Ground-state bootstrap of a soft mode with three components

On the whole of ℝ³, with ħ = 1, H = ½(p_x² + p_y² + p_z²) + V and
  V = −(x² + y² + z²) − 0.1(x² + y² + z²)² − 0.5(x²y² + x²z² + y²z²) + 0.5(x² + y² + z²)³ + x².
Bound the ground energy E₀ on both sides.

Bounds, including derived ones, are rounded outwards (lower ones down, upper ones up). Widths and growth factors come from the printed numbers, and keep two significant digits.

Expanded, V = 0.5x⁶ + 1.5x⁴y² + 1.5x⁴z² + 1.5x²y⁴ + 3x²y²z² + 1.5x²z⁴ + 0.5y⁶ + 1.5y⁴z² + 1.5y²z⁴ + 0.5z⁶ − 0.1x⁴ − 0.7x²y² − 0.7x²z² − 0.1y⁴ − 0.7y²z² − 0.1z⁴ − y² − z². The ground state is invariant under z → −z, y → −y, x → −x and (y, z) → (z, y). The partial derivatives of V are
  V_x = 3x⁵ + 6x³y² + 6x³z² + 3xy⁴ + 6xy²z² + 3xz⁴ − 0.4x³ − 1.4xy² − 1.4xz²
  V_y = 3x⁴y + 6x²y³ + 6x²yz² + 3y⁵ + 6y³z² + 3yz⁴ − 1.4x²y − 0.4y³ − 1.4yz² − 2y
  V_z = 3x⁴z + 6x²y²z + 6x²z³ + 3y⁴z + 6y²z³ + 3z⁵ − 1.4x²z − 1.4y²z − 0.4z³ − 2z
Stationarity, ⟨[H, O]⟩ = 0, gives
  O = xp_x: ⟨p_x²⟩ = 3⟨x⁶⟩ + 6⟨x⁴y²⟩ + 6⟨x⁴z²⟩ + 3⟨x²y⁴⟩ + 6⟨x²y²z²⟩ + 3⟨x²z⁴⟩ − 0.4⟨x⁴⟩ − 1.4⟨x²y²⟩ − 1.4⟨x²z²⟩
  O = yp_y: ⟨p_y²⟩ = 3⟨x⁴y²⟩ + 6⟨x²y⁴⟩ + 6⟨x²y²z²⟩ + 3⟨y⁶⟩ + 6⟨y⁴z²⟩ + 3⟨y²z⁴⟩ − 1.4⟨x²y²⟩ − 0.4⟨y⁴⟩ − 1.4⟨y²z²⟩ − 2⟨y²⟩
So E₀ = ⟨ε⟩, with ε = 2x⁶ + 6x⁴y² + 6x⁴z² + 6x²y⁴ + 12x²y²z² + 6x²z⁴ + 2y⁶ + 6y⁴z² + 6y²z⁴ + 2z⁶ − 0.3x⁴ − 2.1x²y² − 2.1x²z² − 0.3y⁴ − 2.1y²z² − 0.3z⁴ − 2y² − 2z².

Every state has ⟨O†O⟩ ≥ 0, and the ground state also has ⟨O†[H, O]⟩ ≥ 0, as O cannot lower its energy. For O = ∂_x + W, with a polynomial W, these are ⟨P⟩ ≥ 0 and ⟨N⟩ ≥ 0, where
  P = xV_x + W² − W_x, N = ½V_xx − 2WV_x + 0.5|∇W|², and likewise in the other variables.

From below:
  O = ∂_x + 1.4x + 0.55x³ + 0.31xy² + 0.31xz²: P₁ = 3.3025x⁶ + 6.341x⁴y² + 6.341x⁴z² + 3.0961x²y⁴ + 6.1922x²y²z² + 3.0961x²z⁴ + 1.14x⁴ − 0.532x²y² − 0.532x²z² + 0.31x² − 0.31y² − 0.31z² − 1.4
  O = ∂_y + 0.62y + 0.81x²y + 0.79y³ + 0.65yz²: P₂ = 3.6561x⁴y² + 7.2798x²y⁴ + 7.053x²y²z² + 3.6241y⁶ + 7.027y⁴z² + 3.4225y²z⁴ − 0.3956x²y² + 0.5796y⁴ − 0.594y²z² − 0.81x² − 3.9856y² − 0.65z² − 0.62
  O = ∂_z + 0.62z + 0.81x²z + 0.65y²z + 0.79z³: P₃ = 3.6561x⁴z² + 7.053x²y²z² + 7.2798x²z⁴ + 3.4225y⁴z² + 7.027y²z⁴ + 3.6241z⁶ − 0.3956x²z² − 0.594y²z² + 0.5796z⁴ − 0.81x² − 0.65y² − 3.9856z² − 0.62
  ε − 0.5P₁ − 0.5P₂ − 0.5P₃ = 0.34875x⁶ + 1.00145x⁴y² + 1.00145x⁴z² + 0.81205x²y⁴ + 1.8509x²y²z² + 0.81205x²z⁴ + 0.18795y⁶ + 0.77525y⁴z² + 0.77525y²z⁴ + 0.18795z⁶ − 0.87x⁴ − 1.6362x²y² − 1.6362x²z² − 0.5898y⁴ − 1.506y²z² − 0.5898z⁴ + 0.655x² + 0.4728y² + 0.4728z² + 1.32
This equals 1.32 + Σ vᵀGv, where the positive pivots of G's Gaussian elimination show that it is a sum of squares:
  v = (xz², xy², x³, x), G = [0.36405, 0.30945, 0.270725, −0.4431; 0.30945, 0.36405, 0.270725, −0.4431; 0.270725, 0.270725, 0.34875, −0.435; −0.4431, −0.4431, −0.435, 0.655], pivots ≈ 0.36, 0.10, 0.13, 0.025
  v = (yz², y³, x²y, y), G = [0.31325, 0.230625, 0.308, −0.377; 0.230625, 0.18795, 0.224, −0.2949; 0.308, 0.224, 0.46, −0.375; −0.377, −0.2949, −0.375, 0.4728], pivots ≈ 0.31, 0.018, 0.16, 0.0022
  v = (z³, y²z, x²z, z), G = [0.18795, 0.231, 0.224, −0.2949; 0.231, 0.314, 0.308, −0.376; 0.224, 0.308, 0.46, −0.375; −0.2949, −0.376, −0.375, 0.4728], pivots ≈ 0.19, 0.030, 0.16, 0.0035
Hence E₀ ≥ 1.32.

From above:
  O = ∂_x + 3.2x: N₄ = −19.2x⁶ − 38.4x⁴y² − 38.4x⁴z² − 19.2x²y⁴ − 38.4x²y²z² − 19.2x²z⁴ + 10.06x⁴ + 17.96x²y² + 17.96x²z² + 1.5y⁴ + 3y²z² + 1.5z⁴ − 0.6x² − 0.7y² − 0.7z² + 5.12
  O = ∂_y + 3.6y: N₅ = −21.6x⁴y² − 43.2x²y⁴ − 43.2x²y²z² − 21.6y⁶ − 43.2y⁴z² − 21.6y²z⁴ + 1.5x⁴ + 19.08x²y² + 3x²z² + 10.38y⁴ + 19.08y²z² + 1.5z⁴ − 0.7x² + 13.8y² − 0.7z² + 5.48
  O = ∂_z + 3.6z: N₆ = −21.6x⁴z² − 43.2x²y²z² − 43.2x²z⁴ − 21.6y⁴z² − 43.2y²z⁴ − 21.6z⁶ + 1.5x⁴ + 3x²y² + 19.08x²z² + 1.5y⁴ + 19.08y²z² + 10.38z⁴ − 0.7x² − 0.7y² + 13.8z² + 5.48
  −ε − 0.15N₄ − 0.12N₅ − 0.12N₆ = 0.88x⁶ + 2.352x⁴y² + 2.352x⁴z² + 2.064x²y⁴ + 4.128x²y²z² + 2.064x²z⁴ + 0.592y⁶ + 1.776y⁴z² + 1.776y²z⁴ + 0.592z⁶ − 1.569x⁴ − 3.2436x²y² − 3.2436x²z² − 1.3506y⁴ − 2.9292y²z² − 1.3506z⁴ + 0.258x² + 0.533y² + 0.533z² − 2.0832
This equals −2.66 + Σ vᵀGv:
  v = (z², y², x², 1), G = [0.4974, 0.1454, 0.4862, −0.5135; 0.1454, 0.0534, 0.1492, −0.156; 0.4862, 0.1492, 0.491, −0.506; −0.5135, −0.156, −0.506, 0.5768], pivots ≈ 0.50, 0.011, 0.011, 0.043
  v = (xz², xy², x³, x), G = [0.598, 0.674, 0.606, −0.808; 0.674, 0.88, 0.8175, −1.04; 0.606, 0.8175, 0.88, −1.03; −0.808, −1.04, −1.03, 1.27], pivots ≈ 0.60, 0.12, 0.12, 8.4×10⁻⁴
  v = (y³, x²y, y), G = [0.592, 0.592, −0.702; 0.592, 0.717, −0.731; −0.702, −0.731, 0.845], pivots ≈ 0.59, 0.13, 0.0058
  v = (z³, y²z, x²z, z), G = [0.592, 0.888, 0.733, −0.924; 0.888, 1.776, 1.39, −1.61; 0.733, 1.39, 1.14, −1.3; −0.924, −1.61, −1.3, 1.56], pivots ≈ 0.59, 0.44, 0.042, 0.0027
Hence E₀ ≤ 2.66.

Give weight 1 to x, y and z and weight 3 to each momentum. Both conditions, for all O up to a total weight, and stationarity, for products of two such O, form a semidefinite program in the moments. Its least and greatest ⟨H⟩ bound E₀, and its duals are checked exactly. The width between the bounds is relative to the zero-point energy, E₀ − min V ≈ 2.18.

constraints | free moments | lower | upper | width | seconds
⟨V⟩ with position moments only | 12 | −0.7255 | none | — | 0.06
weight 3, without ⟨O†[H, O]⟩ ≥ 0 | 12 | 1.34 | none | — | 0.1
weight 3 (23 operators) | 16 | 1.34 | 2.27 | 0.43 | 0.2
weight 4 (47 operators) | 34 | 1.398 | 1.483 | 0.039 | 0.4
weight 5 (86 operators) | 59 | 1.4487 | 1.4543 | 0.0026 | 1
weight 6 (150 operators) | 93 | 1.450839 | 1.451014 | 8.0×10⁻⁵ | 3
weight 7 (249 operators) | 145 | 1.45092206 | 1.45092227 | 9.6×10⁻⁸ | 10

Trial states give E₀ ≤ 1.504 (Hartree product) and E₀ ≤ 1.45092243 (24 oscillator states a variable). The bootstrap's upper bound passes the first at weight 4.

With constraints left out at weight 5, each bound's distance from the opposite end of the best interval, [1.45092206, 1.45092227], grows by the factor in brackets:

restriction | lower | upper
no O above weight 3 mixes variables | 1.392 (×27) | 2.08 (×190)
⟨O†O⟩ only without momenta | 0.52 (×420) | 1.67 (×65)
⟨O†[H, O]⟩ ≥ 0 only to weight 4, stationarity kept | 1.4487 (×1.0) | 1.473 (×6.5)
no O of weight 5 acts on x | 1.424 (×12) | 1.475 (×7.1)
no O of weight 5 acts on y or z | 1.410 (×18) | 1.481 (×8.9)

The same constraints bound other means. The further columns are uncertified.

mean of | certified at weight 5 | a loose optimum at weight 3, without ⟨O†[H, O]⟩ ≥ 0 | Hartree product state
x² | [0.2413, 0.2430] | 0.25 | 0.23
y² | [0.3028, 0.3048] | 0.29 | 0.29
x²y² | [0.06561, 0.06632] | 0.076 | 0.068
y²z² | [0.0796, 0.0814] | 0.091 | 0.084
x⁴ | [0.1581, 0.1599] | 0.18 | 0.15
p_x² | [1.0789, 1.0824] | 1.02 | 1.10

The covariance of x² and y² is in [−0.0085, −0.0067], so they are anticorrelated. The variance of y is at least 0.302, so the dipole sum rule makes its polarizability at least 4 × 0.302² ≥ 0.364. The harmonic approximation min V + ½Σω, with min V ≈ −0.725 and ω ≈ 0.99, 1.23, 3.12, gives 1.945, which is provably too high.